Building the Kantorovich potential of four electrons on 10 sites of a simple cubic lattice

A finite lattice model has four electrons, at most one per site. The sites are A (0,0,0), B (1,0,0), C (0,1,0), D (1,1,0), E (2,1,0), F (1,2,0), G (1,0,1), H (0,1,1), J (1,1,1), K (2,1,1). The Coulomb pair energy 100/r is rounded to w = 100, 71, 58, 50, 45, 41 at squared distances r² = 1, 2, 3, 4, 5, 6. The mean occupations are ρ = A 0.4, B 0.5, C 0.3, D 0.4, E 0.5, F 0.3, G 0.5, H 0.3, J 0.3, K 0.5. A plan is a mixture of configurations (lists of occupied sites) with these means, and V is the least mean repulsion of any plan. No quantum state with these occupations has less.

The pair energies are
    B   C   D   E   F   G   H   J   K
A 100 100  71  45  45  71  71  58  41
B      71 100  71  50 100  58  71  58
C         100  50  71  58 100  71  45
D             100 100  71  71 100  71
E                  71  58  45  71 100
F                      45  58  71  58
G                          71 100  71
H                             100  50
J                                 100

Given any potential u on the sites, call a configuration's repulsion minus its sum of u its net energy. If c is the lowest of the 210 net energies, averaging gives V ≥ c + Σ u_i ρ_i. Start from the Fermi–Amaldi potential, 3/4 of Σ_{j≠i} w_ij ρ_j, rounded: u = A 179, B 202, C 198, D 233, E 183, F 173, G 190, H 185, J 230, K 176. The lowest is BCEJ, with c = 405 − 202 − 198 − 183 − 230 = −408, so V ≥ −408 + 776.1 = 368.1.

If every lowest configuration has at most k electrons in a set S, but ρ(S) > k, raising u on S by δ gains δ(ρ(S) − k), until a fuller configuration ties. Each step scans many sets for an S with a large gain. It lists the configurations that are lowest, then one that ties with them soonest and its present net energy. A site written twice counts double, and is raised by 2δ.
1. S = DG has ρ = 0.9 but gets none from BCEJ. ADHK has 1 there, at 375 − 179 − 233 − 185 − 176 = −398, so δ = 10. Now u = (179, 202, 198, 243, 183, 173, 200, 185, 230, 176), c = −408, V ≥ 377.1.
2. S = ABFG has ρ = 1.7 but gets 1 from ADHK, BCEJ. AEFG has 3 there, at 335 − 179 − 183 − 173 − 200 = −400, so δ = 8/2 = 4. Now u = (183, 206, 198, 243, 183, 177, 204, 185, 230, 176), c = −412, V ≥ 379.9.
3. S = BDG has ρ = 1.4 but gets at most 1 from ADHK, AEFG, AEFJ, BCEJ, BFHK. ADGK has 2 there, at 396 − 183 − 243 − 204 − 176 = −410, so δ = 2. Now u = (183, 208, 198, 245, 183, 177, 206, 185, 230, 176), c = −414, V ≥ 380.7.
4. S = GHJ has ρ = 1.1 but gets 1 from ADGK, ADHK, AEFG, BCEJ, BFHK. CEGJ has 2 there, at 408 − 198 − 183 − 206 − 230 = −409, so δ = 5. Now u = (183, 208, 198, 245, 183, 177, 211, 190, 235, 176), c = −419, V ≥ 381.2.
5. S = BDEGH has ρ = 2.2 but gets 2 from ADGK, ADHK, AEFG, BCEJ, BFHK, CEGJ. DGHK has 3 there, at 405 − 245 − 211 − 190 − 176 = −417, so δ = 2. Now u = (183, 210, 198, 247, 185, 177, 213, 192, 235, 176), c = −423, V ≥ 381.6.
6. S = BDDEF has ρ = 2.1 but gets at most 2 from ADGK, ADHK, AEFG, BCEJ, BFHK, CEGJ, DGHK. DEGH has 3 there, at 416 − 247 − 185 − 213 − 192 = −421, so δ = 2. Now u = (183, 212, 198, 251, 187, 179, 213, 192, 235, 176), c = −427, V ≥ 381.8.

The lowest configurations can now be mixed into ρ, and such a plan attains the bound:
probability | configuration | repulsion | sum of u
0.3 | ADGK | 71 + 71 + 41 + 71 + 71 + 71 = 396 | 823
0.3 | BCEJ | 71 + 71 + 71 + 50 + 71 + 71 = 405 | 832
0.2 | BFHK | 50 + 58 + 58 + 58 + 58 + 50 = 332 | 759
0.1 | AEFG | 45 + 45 + 71 + 71 + 58 + 45 = 335 | 762
0.1 | DEGH | 100 + 71 + 71 + 58 + 45 + 71 = 416 | 843
Hence V = 0.3·396 + 0.3·405 + 0.2·332 + 0.1·335 + 0.1·416 = 381.8, which is 135.75 below the mean field, Σ_{i<j} w_ij ρ_i ρ_j = 517.55. Relative to that 135.75, the gap was 10% initially, 3.5% after step 1, 0.81% after step 3 and 0.15% after step 5.

An error in the potential leaves the bound valid, at this price:
change | a lowest configuration | change in c | change in Σ u_i ρ_i | loss
u_B + 5 | BCEJ | −5 | 2.5 | 2.5
u_B − 5 | ADGK | 0 | −2.5 | 2.5
u_G + 5 | ADGK | −5 | 2.5 | 2.5
u_G − 5 | ADHK | 0 | −2.5 | 2.5
u_A + 5 | ADGK | −5 | 2 | 3
u_A − 5 | BCEJ | 0 | −2 | 2
u_C + 5 | BCEJ | −5 | 1.5 | 3.5
u_C − 5 | ADGK | 0 | −1.5 | 1.5